Choosing moments to bound the energy of a C₁₁H₁₁ cation with one square in the Pariser–Parr–Pople model

The neutral parent is C₁₁H₁₁, with the SMILES [CH2]C(=C)C1=CC(C(=C)C=C)=C1. Its 11 carbons, numbered in that order, have one π orbital each, and the 11 bonds are 1–2–3, 4–5–6–7–8, 9–10, 2–4, 4–11, 6–11 and 7–9. The Hamiltonian is H = −t Σ hᵢⱼ + U Σ nᵢ↑nᵢ↓ + Σ Vᵢⱼ(nᵢ − 1)(nⱼ − 1), where hᵢⱼ = Σσ (c†ᵢσ cⱼσ + h.c.) hops along a bond. Here t = 2.4 eV and U = 11.13 eV. The geometry is idealized as flat, with bonds of 1.4 Å, regular rings, radial bonds from the rings and 120° angles in the chains; 1–2–4–5, 5–6–7–9 and 6–7–9–10 are trans. The last sum has each pair of atoms once. At r Å apart, Vᵢⱼ is the Mataga–Nishimoto form U/(1 + Ur/14.4) rounded to 0.01 eV, which at the shortest distances gives 5.35 eV at 1.40 Å, 4.40 eV at 1.98 Å and 3.87 eV at 2.425 Å.

E₀ is the lowest energy of this finite lattice model with 10 π electrons. Which of nine families of constraints raise a lower bound on it most cheaply?

Bounds are rounded outwards (lower ones down, upper ones up), and in the table of candidates, shares between 1.5% and 2% are rounded down. Unless stated otherwise, gaps and percentages come from the printed numbers.

The Hückel levels are ±5.682, ±4.316, ±3.138, ±1.613 and 0 (three times) eV, so 10 free electrons leave an open shell, with two in the three orbitals at 0 eV, at a total of −29.50 eV. With the interaction, the best determinant found, which breaks spin symmetry with |n↑ − n↓| up to 0.77, gives E₀ ≤ −18.581 eV, and a Lanczos vector of spin 0 over 213,444 determinants gives E₀ ≤ −20.429 eV. Their difference, 1.848 eV, serves as the correlation energy.

A ground state makes the matrix ⟨A†B⟩ positive semidefinite for A, B in any list of operators, and has ⟨A†(Σnᵢ − 10)⟩ = 0, so the least ⟨H⟩ under these conditions is a lower bound. The first list has 1, cᵢσ, nᵢ, nᵢ↑nᵢ↓, cᵢ↑cᵢ↓, the spins Sᵢ and their adjoints. Averaging over spin rotations leaves 407 unknown moments, and the bound is −30.498 eV. No state has the optimal moments found. They make atom 9 empty, single and double with probabilities p₀ = 0.027, p₁ = 0.973 and p₂ = 0.000, for which Cauchy–Schwarz limits √(⟨h₇₉⟩² + ⟨h₉,₁₀⟩²) to √(8p₁)(√p₀ + √p₂) = 0.46, yet they have √(0.827² + 1.812²) = 1.99.

At atom 2 the equations of motion are
  [c₂↑, H] = −2.4c₁↑ − 2.4c₃↑ − 2.4c₄↑ + 11.13n₂↓c₂↑ + φc₂↑,
  [n₂↓c₂↑, H] = 11.13n₂↓c₂↑ + φn₂↓c₂↑ − 2.4(n₂↓c₁↑ − S⁻₂c₁↓ + c†₁↓c₂↑c₂↓) − 2.4(n₂↓c₃↑ − S⁻₂c₃↓ + c†₃↓c₂↑c₂↓) − 2.4(n₂↓c₄↑ − S⁻₂c₄↓ + c†₄↓c₂↑c₂↓),
where φ = 5.35(n₁ − 1) + 5.35(n₃ − 1) + 5.35(n₄ − 1) + 3.71(n₅ − 1) + … is the potential of the other atoms.
They suggest some of these nine candidates, each taken together with adjoints, spin-rotated images and i ↔ j:
- Hubbard operators: nᵢ↓cᵢ↑ on the 11 atoms
- bond hops: c†ᵢσ cⱼσ′ on the 11 bonds
- spin-dressed electrons: Sᶻᵢcⱼ↑ + S⁻ᵢcⱼ↓ on the 11 bonds
- charge-dressed electrons: nᵢcⱼ↑ on the 11 bonds
- exchange operators: Sᵢ·Sⱼ on the 11 bonds
- spin-dressed Hubbard operators: Sᶻᵢ(nⱼ↓ − ½)cⱼ↑ + S⁻ᵢ(nⱼ↑ − ½)cⱼ↓ on the 11 bonds
- distant spin dressings: Sᶻᵢcₖ↑ + S⁻ᵢcₖ↓ on the 13 pairs i, k two bonds apart
- distant pairs: cᵢσ cₖσ′ on the 13 pairs i, k two bonds apart
- two-site density matrices: ρ ⪰ 0 on the 11 bonds

Each round tries every candidate left. The table gives the share of the remaining gap that it closes, and in brackets the moments that it adds. Of those that close at least 2% and a third of the round's largest share, the best per added moment is kept. A row ends when its family is kept, and too large means over 3500 moments. Nothing tried in round 6 reaches 2%, so we stop there. Figures for sets whose bounds aren't printed use unrounded values.

candidate | round 1 | round 2 | round 3 | round 4 | round 5 | round 6
Hubbard operators | 57% (165) | 49% (132)
bond hops | 60% (522) | 45% (500) | 22% (500) | 34% (455)
spin-dressed electrons | 0% (436) | 28% (403) | 28% (601)
charge-dressed electrons | 33% (434) | 14% (401) | 18% (599) | 26% (930) | 17% (885) | too large
exchange operators | 0% (253) | 0% (253) | 0% (253) | 0% (253) | 1% (333) | 1% (299)
spin-dressed Hubbard operators | 0% (496) | 10% (463) | 6% (601) | 19% (861) | 13% (861) | too large
distant spin dressings | 0% (565) | 4% (565) | 25% (736) | 17% (1162) | 25% (1106)
distant pairs | 0% (299) | 2% (299) | 1.7% (273) | 3% (273) | 3% (228) | 0.2% (208)
two-site density matrices | 31% (33)

round | added | moments | largest block | seconds for the kept set | E₀ ≥ | gap/correlation energy
1 | two-site density matrices | 440 | 22 | 0.4 | −27.329 | 373%
2 | Hubbard operators | 572 | 22 | 0.6 | −23.964 | 191%
3 | spin-dressed electrons | 1173 | 44 | 1.5 | −22.979 | 138%
4 | bond hops | 1628 | 44 | 3.4 | −22.118 | 91%
5 | distant spin dressings | 2734 | 70 | 13 | −21.701 | 69%

The spin-dressed electrons work together with the two-site density matrices: they raise the bound by under 0.001 eV in round 1, but by 1.919 eV in round 2. Leaving one family out of the final set multiplies its gap by 1.15 (two-site density matrices), 1.80 (Hubbard operators), 1.45 (spin-dressed electrons), 1.66 (bond hops) and 1.33 (distant spin dressings).

Here are some uncertified moments of the optima found, beside the trial state's. Some spin correlations are left out.

moment | round 1 | round 2 | round 5 | trial state
⟨n₁⟩ | 0.826 | 0.900 | 0.875 | 0.925
⟨n₂⟩ | 0.971 | 0.913 | 0.932 | 0.979
⟨n₃⟩ | 0.822 | 0.919 | 0.876 | 0.926
⟨n₄⟩ | 0.932 | 0.901 | 0.911 | 0.786
⟨n₅⟩ | 0.911 | 0.902 | 0.918 | 0.972
⟨n₁↑n₁↓⟩ | 0.017 | 0.043 | 0.046 | 0.057
⟨n₂↑n₂↓⟩ | 0.078 | 0.151 | 0.150 | 0.173
⟨n₃↑n₃↓⟩ | 0.017 | 0.044 | 0.046 | 0.058
⟨n₄↑n₄↓⟩ | 0.028 | 0.103 | 0.121 | 0.099
⟨n₅↑n₅↓⟩ | 0.021 | 0.058 | 0.089 | 0.111
⟨h₁₂⟩ | 1.175 | 1.187 | 1.113 | 1.098
⟨h₂₃⟩ | 1.175 | 1.181 | 1.112 | 1.097
⟨h₂₄⟩ | 1.032 | 0.877 | 0.842 | 0.873
⟨h₄₅⟩ | 0.945 | 0.954 | 0.916 | 0.903
⟨h₄,₁₁⟩ | 0.946 | 0.948 | 0.923 | 0.901
⟨S₁·S₂⟩ | – | – | −0.228 | −0.248
⟨S₂·S₃⟩ | – | – | −0.227 | −0.248
⟨S₂·S₄⟩ | – | – | −0.115 | −0.112
⟨S₄·S₅⟩ | – | – | −0.211 | −0.148

The mean occupations per one-electron orbital, each rounded on its own, are:

level | round 1 | round 2 | round 5 | trial state
−5.682 | 1.996 | 1.977 | 1.940 | 1.942
−4.316 | 1.976 | 1.961 | 1.913 | 1.915
−3.138 | 1.982 | 1.921 | 1.866 | 1.858
−1.613 | 1.932 | 1.677 | 1.714 | 1.769
0.000 | 0.674 | 0.757 | 0.753 | 0.722
1.613 | 0.037 | 0.138 | 0.145 | 0.151
3.138 | 0.028 | 0.015 | 0.070 | 0.102
4.316 | 0.020 | 0.025 | 0.050 | 0.055
5.682 | 0.008 | 0.014 | 0.042 | 0.041

With the multipliers checked in interval arithmetic, the families kept give −21.701 ≤ E₀ ≤ −20.429 eV. For the plain Hubbard model on the same graph, in units of t, here is the bracket with the first list and Hubbard operators, and the share of it that one more family closes.

model | Hubbard, U = 1t | Hubbard, U = 2t | Hubbard, U = 4t
E₀ ≤ | −10.438 | −8.974 | −6.958
E₀ ≥ | −10.874 | −9.797 | −8.344
bond hops | 4% | 5% | 5%
spin-dressed electrons | 58% | 54% | 50%
charge-dressed electrons | 9% | 10% | 12%
exchange operators | 0% | 0% | 0%
spin-dressed Hubbard operators | 4% | 6% | 7%
distant spin dressings | 63% | 55% | 44%
distant pairs | 0% | 0% | 0%
two-site density matrices | 2% | 2% | 5%